Intermediate Hamiltonians for the Buckingham polarization potential

In the continuum in three dimensions, H = −∇² + V(r) (ħ = 1, mass ½), with V(r) = −80/(1 + r²)². Bound the lowest level E with ℓ = 2 and with ℓ = 3, by splitting off a solvable Coulomb Hamiltonian H₀ and projecting the rest on N functions. Errors, in brackets, are relative to the binding energy.

Bounds are rounded outwards (lower ones down, upper ones up), and the Sturmians' κ and Z in the safe direction. Errors come from the printed numbers.

Write H = H₀ + W with W > 0. By Cauchy–Schwarz, W ≥ Σ|i⟩(B⁻¹)ᵢⱼ⟨j| for any N functions, where Bᵢⱼ = ⟨i|1/W|j⟩. Bazley takes H₀'s lowest eigenstates, so the levels are bounded below by those of an N×N matrix, but capped at the first level of H₀ that is left out. Ritz's upper bound uses ⟨i|W|j⟩ in place of B⁻¹. Integrals and eigenvalues are enclosed in interval arithmetic, and errors are measured from the middle of a validated node count's interval. The tables give that matrix's lowest eigenvalue, the cap, and the resulting bounds.

For ℓ = 2, −14.81610 < E < −14.81609, and the next level is between −1.867 and −1.866. The base potential −28/r leaves W = 28/r − 80/(1 + r²)². H₀'s levels begin −196/9, −49/4 and −7.84, and its first two reduced radial functions are r³e^(−14r/3) and (1 − 7r/6)r³e^(−7r/2). In the first, ⟨1/W⟩ ≈ 0.1796732, whose inverse 5.56566 replaces ⟨W⟩ ≈ 7.57173. For N = 2, with normalized functions, B ≈ [[0.179673, 0.0269193], [0.0269193, 0.106961]] and B⁻¹ ≈ [[5.78375, −1.45562], [−1.45562, 9.71554]].
N | matrix's lowest | cap | lower | Ritz | lower, next level
1 | −16.21 | −49/4 | −16.3 (10%) | −14.20 (4.2%) | −12.3 (559%)
2 | −16.15 | −7.84 | −16.2 (9.3%) | −14.21 (4.1%) | −7.84 (320%)
3 | −16.13 | −49/9 | −16.2 (9.3%) | −14.21 (4.1%) | −5.45 (192%)
4 | −16.13 | −4 | −16.2 (9.3%) | −14.22 (4.0%) | −4.00 (114%)
6 | −16.13 | −196/81 | −16.2 (9.3%) | −14.23 (4.0%) | −2.42 (30%)

The deeper base −56/r, tuned for N = 6, has the levels −784/9, −49 and −31.36. In its lowest state, ⟨1/W⟩ ≈ 0.01137243, whose inverse 87.9320 replaces ⟨W⟩ ≈ 113.129. For N = 2, with normalized functions, B ≈ [[0.01137243, −0.004192517], [−0.004192517, 0.02207169]] and B⁻¹ ≈ [[94.5532, 17.9604], [17.9604, 48.7185]].
N | matrix's lowest | cap | lower | Ritz | lower, next level
1 | 0.82 | −49 | −49.0 (231%) | 26.1 (276%) | −49.0 (2530%)
2 | −14.7906 | −31.36 | −31.4 (112%) | −14.758 (0.39%) | −31.4 (1580%)
3 | −14.81727 | −196/9 | −21.8 (47%) | −14.8148 (0.0087%) | −21.8 (1070%)
4 | −14.81729 | −16 | −16.0 (8.0%) | −14.8149 (0.0081%) | −16.0 (757%)
6 | −14.81729 | −784/81 | −14.8173 (0.0081%) | −14.8150 (0.0074%) | −9.68 (419%)
The cap sets the lower bound on E at N = 1, 2, 3 and 4.

Bound Coulomb states are not complete, but the Sturmians Sₙ, which are r³ e^(−κr) times Laguerre polynomials orthonormal in the weight 1/r, are. With a base −Z/r, they make H₀ + κ² diagonal, with entries 2κ(n + 3) − Z for n = 0, 1, …. Projecting W on Sₙ/r then proves E ≥ −κ² if that diagonal plus B⁻¹ is positive, and no omitted entry is negative. Any Z ≥ 26 keeps W positive, and Z is taken about as large as the omitted entries allow. The Ritz column uses its own κ, at which −κ² is its result. For N = 1, κ = 3.926 and Z = 31.3 give the entries −7.744 and 0.108, and B⁻¹ ≈ 7.74471 lifts the first to 0.00071. For N = 2, κ = 3.876 and Z = 38 give the entries −14.744, −6.992 and 0.76. Then B ≈ [[0.06672918, 0.009978984], [0.009978984, 0.05157576]], and the sum [[0.688474, −2.98591], [−2.98591, 12.9747]] has determinant 0.017.
N | κ | Z | lower | Sturmian Ritz | time
1 | 3.926 | 31.3 | −15.42 (4.1%) | −12.7 (14%) | 80 ms
2 | 3.876 | 38 | −15.03 (1.4%) | −14.44 (2.5%) | 0.2 s
3 | 3.8546 | 46 | −14.858 (0.28%) | −14.47 (2.3%) | 0.4 s
4 | 3.8505 | 53 | −14.827 (0.074%) | −14.69 (0.85%) | 0.5 s
6 | 3.84936 | 69 | −14.8176 (0.010%) | −14.8109 (0.035%) | 0.9 s
From below, these Sturmians don't beat the best result with six bound states.

For ℓ = 3, −3.7982 < E < −3.7981. With the base −28/r, H₀'s levels begin −49/4, −7.84 and −49/9, and its first two reduced radial functions are r⁴e^(−7r/2) and (1 − 7r/10)r⁴e^(−14r/5). In the first, ⟨1/W⟩ ≈ 0.1217769, whose inverse 8.21174 replaces ⟨W⟩ ≈ 9.10313. For N = 2, with normalized functions, B ≈ [[0.121777, 0.0192067], [0.0192067, 0.118689]] and B⁻¹ ≈ [[8.42681, −1.36366], [−1.36366, 8.64605]].
N | matrix's lowest | cap | lower | Ritz
1 | −4.038 | −7.84 | −7.84 (106%) | −3.14 (17%)
2 | −4.195 | −49/9 | −5.45 (43%) | −3.37 (11%)
3 | −4.217 | −4 | −4.22 (11%) | −3.48 (8.4%)
4 | −4.215 | −49/16 | −4.22 (11%) | −3.53 (7.1%)
6 | −4.204 | −1.96 | −4.21 (11%) | −3.58 (5.7%)
The cap sets the lower bound on E at N = 1 and 2.

The deeper base −39/r, tuned for N = 6, has the levels −1521/64, −15.21 and −169/16. In its lowest state, ⟨1/W⟩ ≈ 0.0501256, whose inverse 19.9499 replaces ⟨W⟩ ≈ 20.6065. For N = 2, with normalized functions, B ≈ [[0.0501256, −0.00298483], [−0.00298483, 0.0566857]] and B⁻¹ ≈ [[20.0126, 1.05378], [1.05378, 17.6966]].
N | matrix's lowest | cap | lower | Ritz
1 | −3.8157 | −15.21 | −15.3 (303%) | −3.15 (17%)
2 | −3.926 | −169/16 | −10.57 (178%) | −3.54 (6.8%)
3 | −3.928 | −1521/196 | −7.77 (105%) | −3.57 (6.0%)
4 | −3.930 | −1521/256 | −5.95 (57%) | −3.58 (5.7%)
6 | −3.93004 | −3.8025 | −3.94 (3.7%) | −3.60 (5.2%)
The cap sets the lower bound on E at N = 1, 2, 3 and 4.

With Sturmians, the entries are 2κ(n + 4) − Z. For N = 1, κ = 2.8 and Z = 28 give the entries −5.6 and 0, and B⁻¹ ≈ 9.71467 lifts the first to 4.1. For N = 2, κ = 2.34 and Z = 28 give the entries −9.28, −4.6 and 0.08. Then B ≈ [[0.0765911, 0.0412573], [0.0412573, 0.0998698]], and the sum [[7.51338, −6.93753], [−6.93753, 8.27901]] has determinant 14.
N | κ | Z | lower | Sturmian Ritz | time
1 | 2.8 | 28 | −7.84 (106%) | none found | 0.1 s
2 | 2.34 | 28 | −5.48 (44%) | none found | 0.3 s
3 | 2.08 | 29 | −4.33 (14%) | none found | 0.5 s
4 | 1.996 | 31.9 | −3.99 (5.1%) | none found | 0.7 s
6 | 1.961 | 39 | −3.846 (1.3%) | −3.65 (3.9%) | 1.6 s
From below, six Sturmians beat the best result with six bound states.